Temple and Schur bounds for Fe₄ as a sulfide-bridged cubane

Site 1 is Fe²⁺ (s = 2); sites 2, 3, 4 are Fe³⁺ (s = 5/2). H = Σ J Sᵢ·Sⱼ over 6 bonds (model values, cm⁻¹):
J = 400 on 2–3, 2–4
J = 350 on 3–4
J = 150 on 1–3, 1–4
J = 120 on 1–2
Bound E(S), the lowest energy of total spin S, and find the ground state's spin.

Bounds are rounded outwards (lower ones down, upper ones up), and the terms of Schur's sum are rounded up. Errors and differences come from the printed numbers.

With S(…) summing spins, H is H₀ = 350 S₃·S₄ + 400 S₂·S(3,4) + 150 S₁·S(2,3,4) plus V = −30 S₁·S₂. If S(3,4) and S(2,3,4) have spins a and b, H₀ has Kambe's levels ε = −25 a(a+1) + 125 b(b+1) + 75 S(S+1) − 5262.5. Also −30 S₁·S₂ ≥ −30×2×(5/2) = −150.

By Weyl, a sector's nth level is at least its nth ε − 150; ρ is this bound for n = 2. Its first Kambe state has ⟨H⟩ = η ≥ E, where each bond of V adds J × projection factors × the dot product of the groups it joins. V's squared elements w to other states follow from 6j symbols, and only nonzero ones are listed. Temple gives E ≥ η − Σw/(ρ − η) if η < ρ. The Schur complement gives E ≥ L if L < ρ and Σ w/(ε − 150 − L) ≤ η − L.

S = 1/2, 10 multiplets: (a, b) = (4, 3/2) at ε = −5237.5, (3, 3/2) at −5037.5, (2, 3/2) at −4887.5, (5, 5/2) at −4862.5, …
  η = −5237.5 − 30×(−1)×(−9/2) = −5372.5, and ρ = −5187.5.
  To (4, 5/2) at −4612.5: w = 30²×2 = 1800
  Temple: E ≥ −5372.5 − 1800/185 ≥ −5382.23.
  Schur: L = −5375.44 works, as 1800/612.94 ≤ 2.937 ≤ 2.94.

S = 3/2, 17 multiplets: (a, b) = (3, 1/2) at ε = −5187.5, (2, 1/2) at −5037.5, (4, 3/2) at −5012.5, (3, 3/2) at −4812.5, …
  η = −5187.5 − 30×(−5/3)×(−3/2) = −5262.5, and ρ = −5187.5.
  To (3, 3/2) at −4812.5: w = 30²×10 = 9000
  Temple: E ≥ −5262.5 − 9000/75 ≥ −5382.50, worse than Weyl's −5337.5.
  Schur: L = −5289.99 works, as 9000/327.49 ≤ 27.482 ≤ 27.49.

Diagonalization certifies −5374.95749 ≤ E(1/2) ≤ −5374.95748. Errors from that upper end, relative to η − E ≈ −5372.5 + 5374.95748 = 2.45748, with Schur and Ritz keeping the lowest Kambe states exactly:
  Weyl: ≥ −5387.5 (510%)
  Temple: ≥ −5382.23 (296%)
  1 to 5 states: ≥ −5375.44 (20%), ≤ −5372.5 (100%)
  9 states: ≥ −5374.95749 (<0.01%), ≤ −5374.95748 (<0.01%)
Second-order perturbation theory, −5372.5 − 1800/625 ≈ −5375.38, is too low by 17% of η − E.

For other spins Weyl gives E(5/2) ≥ −4962.5 from (3, 1/2), E(7/2) ≥ −4262.5 from (4, 3/2), E(9/2) ≥ −3212.5 from (5, 5/2), and no less for the rest. So S = 1/2 is lowest, by between −5289.99 + 5374.95748 = 84.96748 and −5262.5 + 5374.95749 = 112.45749 cm⁻¹.